Three lower bounds compared for a Hulthén potential with exponential terms

A particle in three dimensions has H = −∇² + V with V = −10/(e^r − 1) + 6e^(−r) − 4e^(−2r) (ħ²/2m = 1). E₀ is its lowest energy. Bound E₀ by a solvable potential, by a factorization and by Temple's inequality.

Bounds are rounded outwards (lower ones down, upper ones up). Gaps, percentages and ratios of misses come from the rounded numbers as printed.

The ground state has no node, so work among s states. On u = rψ, with u(0) = 0, H acts as −u″ + Vu. Put z = 1 − e^(−r) ∈ (0, 1), so that z′ = 1 − z and V = −10/z + 12 + 2z − 4z².

The Hulthén potential V₀ = −10/z has levels eₙ = −(10 + (n + 1)²)²/(2n + 2)² while (n + 1)² < 10, and a continuum from −10. Since
  V − V₀ − 10 = 2 + 2z − 4z² = (1 − z)(2 + 4z) ≥ 0
min–max gives E₀ ≥ −121/4 + 10 = −81/4.

For real W(r), integrating ‖u′ + Wu‖² by parts gives H = A†A + U, with A = d/dr + W and U = V + W′ − W² (it is enough to treat u that vanish near r = 0). As A†A ≥ 0, E₀ ≥ inf U, and a number lies under U if the difference can be written with no negative term. With W = a/z + b, U = −(a² + a)/z² + (−2ab + a − 10)/z + 12 − b² + 2z − 4z², and inf U is largest near a = −0.978 and b = 5.37. For W = 161/30 − 29/(30z),
  W′ = 29/(30z²) − 29/(30z) and W² = 841/(900z²) − 4669/(450z) + 25921/900
  U = 29/(900z²) − 133/(225z) − 15121/900 + 2z − 4z²
  z²(U + 39/2) = 29/900 − 133z/225 + 2429z²/900 + 2z³ − 4z⁴ = (z − 1/10)²[(1 − z)(14/5 + 4z) + 218/1275] + (121/15300)(z − 31/55)² ≥ 0
so E₀ ≥ −39/2 = −19.5.

Let E₁ be the bottom of the rest of the spectrum in this sector. The Hulthén potential V₀ = −11/z has levels eₙ = −(11 + (n + 1)²)²/(2n + 2)² while (n + 1)² < 11, and a continuum from −11. Since
  z(V − V₀ − 11) = 1 + z + 2z² − 4z³ = (1 − z)(1 + 2z + 4z²) ≥ 0
min–max gives E₁ ≥ −225/16 + 11 = −49/16 > −4. If E₁ ≥ ρ, then (H − E₀)(H − ρ) ≥ 0, so a state of mean energy η < ρ and variance σ² gives Temple's bounds η − σ²/(ρ − η) ≤ E₀ ≤ η.

For u = φ = z e^(−9r/2), (H + 73/4)u = (2z − 4z²)φ. Averaging over the normalized φ², ⟨zⁿ⁺¹⟩/⟨zⁿ⟩ = (n + 3)/(n + 12), so ⟨z⟩ = 1/4, ⟨z²⟩ = 1/13, ⟨z³⟩ = 5/182 and ⟨z⁴⟩ = 1/91. Then
  (u, (H + 73/4)u) = ⟨2z − 4z²⟩ = 1/2 − 4/13 = 5/26
  ‖(H + 73/4)u‖² = ⟨4z² − 16z³ + 16z⁴⟩ = 4/13 − 40/91 + 16/91 = 4/91
so η = −73/4 + 5/26 = −939/52 and σ² = 4/91 − (5/26)² = 33/4732. Thus E₀ ≥ −939/52 − (33/4732)/(−4 + 939/52) > −18.05819.

So −18.05819 ≤ E₀ ≤ −18.05769, a gap of 0.0028% of the binding energy. Numerically (uncertified) E₀ ≈ −18.057972. On the same scale the lower bounds −20.25000, −19.50000 and −18.05819 miss it by 12%, 8.0% and 0.0012%, and the upper by 0.0016%. Here Temple's inequality comes 1.442028/0.000218 ≈ 6615 times closer than the factorization.